Testing six moments of three qubits

X, Y, Z are Pauli matrices. Does any state have these means?
  (a) ⟨X₃⟩ = 0.1, ⟨X₂Z₃⟩ = 0.9, ⟨Y₂Y₃⟩ = −0.7, ⟨Z₁X₂⟩ = 0.3, ⟨Z₁X₂X₃⟩ = −0.5, ⟨Z₁Z₂Z₃⟩ = −0.7
  (b) ⟨X₃⟩ = −0.8, ⟨X₂Z₃⟩ = −0.1, ⟨Y₂Y₃⟩ = 0.5, ⟨Z₁X₂⟩ = 0.1, ⟨Z₁X₂X₃⟩ = 0.3, ⟨Z₁Z₂Z₃⟩ = −0.7
  (c) ⟨X₃⟩ = −0.5, ⟨X₂Z₃⟩ = 0.7, ⟨Y₂Y₃⟩ = 0.3, ⟨Z₁X₂⟩ = 0.4, ⟨Z₁X₂X₃⟩ = −0.7, ⟨Z₁Z₂Z₃⟩ = 0.2
  (d) ⟨X₃⟩ = 0.1, ⟨X₂Z₃⟩ = −0.9, ⟨Y₂Y₃⟩ = 0.2, ⟨Z₁X₂⟩ = −0.5, ⟨Z₁X₂X₃⟩ = −0.6, ⟨Z₁Z₂Z₃⟩ = 0

(a) For A = x₁ + x₂·iZ₁Y₂ + x₃·X₂Z₃ + x₄·iZ₁Y₃ + x₅·iX₂Y₃ with real x, every state has ⟨A†A⟩ = xᵀMx ≥ 0. Here Mᵢⱼ is the real part of ⟨Oᵢ†Oⱼ⟩, for the operators O in A:
  M₁₁ = 1; M₁₂ = 0; M₁₃ = ⟨X₂Z₃⟩; M₁₄ = 0; M₁₅ = 0
  M₂₂ = 1; M₂₃ = −⟨Z₁Z₂Z₃⟩; M₂₄ = ⟨Y₂Y₃⟩; M₂₅ = 0
  M₃₃ = 1; M₃₄ = ⟨Z₁X₂X₃⟩; M₃₅ = ⟨X₃⟩
  M₄₄ = 1; M₄₅ = ⟨Z₁X₂⟩
  M₅₅ = 1
With the given numbers, M = [[1, 0, 0.9, 0, 0], [0, 1, 0.7, −0.7, 0], [0.9, 0.7, 1, −0.5, 0.1], [0, −0.7, −0.5, 1, 0.3], [0, 0, 0.1, 0.3, 1]]. No principal 2 × 2 minor is negative. Completing squares,
  10xᵀMx = (1/10)(10x₁ + 9x₃)² + (1/10)(10x₂ + 7x₃ − 7x₄)² + (1/10)(x₃ + 3x₄ + 10x₅)² + (1/105)(−2x₃ + 21x₄)² − (659/210)x₃².

The squared forms are independent, so a negative coefficient makes xᵀMx negative for some x, and no state has these means. For example, A = 1 + iZ₁Y₂ − X₂Z₃ demands 3 − 2⟨X₂Z₃⟩ + 2⟨Z₁Z₂Z₃⟩ ≥ 0, but 3 − 2·0.9 + 2·(−0.7) = −0.2.

(b) With the given numbers, M = [[1, 0, −0.1, 0, 0], [0, 1, 0.7, 0.5, 0], [−0.1, 0.7, 1, 0.3, −0.8], [0, 0.5, 0.3, 1, 0.1], [0, 0, −0.8, 0.1, 1]]. Completing squares,
  10xᵀMx = (1/10)(10x₁ − x₃)² + (1/10)(10x₂ + 7x₃ + 5x₄)² + (1/20)(10x₃ − x₄ − 16x₅)² + (1/2980)(149x₄ + 4x₅)² − (418/149)x₅².

No state has these means: A = iZ₁Y₂ − 2X₂Z₃ − 2iX₂Y₃ demands 9 + 4⟨Z₁Z₂Z₃⟩ + 8⟨X₃⟩ ≥ 0, but 9 + 4·(−0.7) + 8·(−0.8) = −0.2.

(c) With the given numbers, M = [[1, 0, 0.7, 0, 0], [0, 1, −0.2, 0.3, 0], [0.7, −0.2, 1, −0.7, −0.5], [0, 0.3, −0.7, 1, 0.4], [0, 0, −0.5, 0.4, 1]]. Completing squares,
  10xᵀMx = (1/10)(10x₁ + 7x₃)² + (1/10)(10x₂ − 2x₃ + 3x₄)² + (1/10)(−5x₃ + 4x₄ + 10x₅)² + (11/5)(x₃ − 2x₄)² − (13/10)x₄².

No state has these means: A = 2 − 3X₂Z₃ − 2iZ₁Y₃ − iX₂Y₃ demands 18 − 12⟨X₂Z₃⟩ + 12⟨Z₁X₂X₃⟩ + 6⟨X₃⟩ + 4⟨Z₁X₂⟩ ≥ 0, but 18 − 12·0.7 + 12·(−0.7) + 6·(−0.5) + 4·0.4 = −0.2.

(d) With the given numbers, M = [[1, 0, −0.9, 0, 0], [0, 1, 0, 0.2, 0], [−0.9, 0, 1, −0.6, 0.1], [0, 0.2, −0.6, 1, −0.5], [0, 0, 0.1, −0.5, 1]]. Completing squares,
  10xᵀMx = (2/5)(5x₂ + x₄)² + (1/10)(10x₁ − 9x₃)² + (1/10)(x₃ − 5x₄ + 10x₅)² + (1/180)(18x₃ − 55x₄)² − (1747/180)x₄².

No state has these means: A = 2 + 2X₂Z₃ + iZ₁Y₃ demands 9 + 8⟨X₂Z₃⟩ + 4⟨Z₁X₂X₃⟩ ≥ 0, but 9 + 8·(−0.9) + 4·(−0.6) = −0.6.